Local energies for the quantum dimer model on a graph of ten sites and 21 bonds

The bonds ⟨ij⟩ are 1–2, 1–3, 1–4, 2–3, 2–5, 3–6, 4–5, 4–6, 4–7, 4–8, 5–6, 5–8, 5–9, 6–8, 6–10, 7–8, 7–9, 7–10, 8–9, 8–10, 9–10. The states are the coverings of all sites by disjoint bonds. Each way of re-pairing two dimers has amplitude −t, and adds v to the energy of the covering that allows it. Enclose the lowest eigenvalue E₀ for
  (a) t = 2; v = 5
  (b) t = 1; v = 3
  (c) t = 1; v = −3

Bounds are rounded outwards (lower ones down, upper ones up). Percentages come from the rounded numbers as printed.

(a) No off-diagonal element is positive, so by Perron–Frobenius some ground state is nonnegative and has every symmetry. Up to the site permutations (1 2 3)(4 5 6)(7 9 10) and (1 2)(4 5)(7 9), the amplitudes (with their weights) are ψ₁ on [1–2 3–6 4–5 7–8 9–10] (6), ψ₂ on [1–2 3–6 4–5 7–9 8–10] (3), ψ₃ on [1–2 3–6 4–7 5–8 9–10] (6), ψ₄ on [1–2 3–6 4–7 5–9 8–10] (3), ψ₅ on [1–4 2–5 3–6 7–8 9–10] (3). The weight w counts the configurations that share an amplitude. H is symmetric for the squared norm Σ wψ², and ⟨H⟩ = Σ wψ(Hψ)/Σ wψ². On the amplitudes, H acts as
  (Hψ)₁ = 18ψ₁ − 2ψ₂ − 2ψ₃ − 2ψ₅
  (Hψ)₂ = −4ψ₁ + 20ψ₂ − 2ψ₄ − 2ψ₅
  (Hψ)₃ = −2ψ₁ + 10ψ₃ − 2ψ₄
  (Hψ)₄ = −2ψ₂ − 4ψ₃ + 15ψ₄
  (Hψ)₅ = −4ψ₁ − 2ψ₂ + 21ψ₅
The row sums are 12, 12, 6, 9, 15, so E₀ ≥ 6 (Gershgorin).

For any positive ψ, the lowest level is a weighted average of the entry-by-entry ratios Hψ/ψ, as the overlap of ψ with that nonnegative ground state shows. So the least ratio is a lower bound (Barta), while ⟨H⟩ is an upper bound. ψ = (1, 1, 3, 2, 1) gives Hψ = (8, 10, 24, 16, 15), with ratios 8, 10, 8, 8, 15. The least gives E₀ ≥ 8, and ⟨H⟩ = (48 + 30 + 432 + 96 + 45)/(6 + 3 + 54 + 12 + 3) = 217/26 ≤ 8.3462.

ψ = (6, 5, 20, 13, 3) gives Hψ = (52, 44, 162, 105, 29), with ratios of about 8.67, 8.8, 8.1, 8.08, 9.67. The least gives E₀ ≥ 105/13 ≥ 8.0769, and ⟨H⟩ = (1872 + 660 + 19440 + 4095 + 261)/(216 + 75 + 2400 + 507 + 27) = 8776/1075 ≤ 8.1638.

ψ = (11, 9, 40, 26, 5) gives Hψ = (90, 74, 326, 212, 43), with ratios of about 8.18, 8.22, 8.15, 8.15, 8.6. The least gives E₀ ≥ 8.15, and ⟨H⟩ = (5940 + 1998 + 78240 + 16536 + 645)/(726 + 243 + 9600 + 2028 + 75) ≤ 8.1565.

Hence 8.15 ≤ E₀ ≤ 8.1565, a gap of 0.35% of the trial energy's depth below the best unsymmetrized configuration (at 10). Numerically (uncertified) E₀ ≈ 8.15634, so the lower bound has 98% of the slack.

(b) Now
  (Hψ)₁ = 11ψ₁ − ψ₂ − ψ₃ − ψ₅
  (Hψ)₂ = −2ψ₁ + 12ψ₂ − ψ₄ − ψ₅
  (Hψ)₃ = −ψ₁ + 6ψ₃ − ψ₄
  (Hψ)₄ = −ψ₂ − 2ψ₃ + 9ψ₄
  (Hψ)₅ = −2ψ₁ − ψ₂ + 13ψ₅
The row sums are 8, 8, 4, 6, 10, so E₀ ≥ 4.

ψ = (1, 1, 3, 2, 1) gives Hψ = (6, 7, 15, 11, 10), with ratios 6, 7, 5, 5.5, 10. The least gives E₀ ≥ 5, and ⟨H⟩ = (36 + 21 + 270 + 66 + 30)/(6 + 3 + 54 + 12 + 3) = 141/26 ≤ 5.4231.

ψ = (4, 3, 17, 10, 2) gives Hψ = (22, 16, 88, 53, 15), with ratios of about 5.5, 5.33, 5.18, 5.3, 7.5. The least gives E₀ ≥ 88/17 ≥ 5.1764, and ⟨H⟩ = (528 + 144 + 8976 + 1590 + 90)/(96 + 27 + 1734 + 300 + 12) = 3776/723 ≤ 5.2227.

ψ = (18, 14, 82, 47, 7) gives Hψ = (95, 78, 427, 245, 41), with ratios of about 5.28, 5.57, 5.21, 5.21, 5.86. The least gives E₀ ≥ 427/82 ≥ 5.2073, and ⟨H⟩ = (10260 + 3276 + 210084 + 34545 + 861)/(1944 + 588 + 40344 + 6627 + 147) ≤ 5.2171.

Hence 5.2073 ≤ E₀ ≤ 5.2171, a gap of 1.3% of the trial energy's depth below the best unsymmetrized configuration (at 6). Numerically E₀ ≈ 5.21643, so the lower bound has 93% of the slack.

(c) Now
  (Hψ)₁ = −13ψ₁ − ψ₂ − ψ₃ − ψ₅
  (Hψ)₂ = −2ψ₁ − 12ψ₂ − ψ₄ − ψ₅
  (Hψ)₃ = −ψ₁ − 6ψ₃ − ψ₄
  (Hψ)₄ = −ψ₂ − 2ψ₃ − 9ψ₄
  (Hψ)₅ = −2ψ₁ − ψ₂ − 17ψ₅
The row sums are −16, −16, −8, −12, −20, so E₀ ≥ −20.

ψ = (1, 1, 1, 1, 3) gives Hψ = (−18, −18, −8, −12, −54), with ratios −18, −18, −8, −12, −18. The least gives E₀ ≥ −18, and ⟨H⟩ = (−108 − 54 − 48 − 36 − 486)/(6 + 3 + 6 + 3 + 27) = −244/15 ≤ −16.2666.

ψ = (5, 5, 1, 1, 18) gives Hψ = (−89, −89, −12, −16, −321), with ratios of about −17.8, −17.8, −12, −16, −17.83. The least gives E₀ ≥ −107/6 ≥ −17.8334, and ⟨H⟩ = (−2670 − 1335 − 72 − 48 − 17334)/(150 + 75 + 6 + 3 + 972) = −7153/402 ≤ −17.7935.

ψ = (20, 20, 2, 3, 73) gives Hψ = (−355, −356, −35, −51, −1301), with ratios of about −17.75, −17.8, −17.5, −17, −17.82. The least gives E₀ ≥ −1301/73 ≥ −17.8220, and ⟨H⟩ = (−42600 − 21360 − 420 − 459 − 284919)/(2400 + 1200 + 24 + 27 + 15987) ≤ −17.8102.

Hence −17.8220 ≤ E₀ ≤ −17.8102, a gap of 0.42% of the trial energy's depth below the best unsymmetrized configuration (at −15). Numerically E₀ ≈ −17.8105, so the lower bound has 97% of the slack.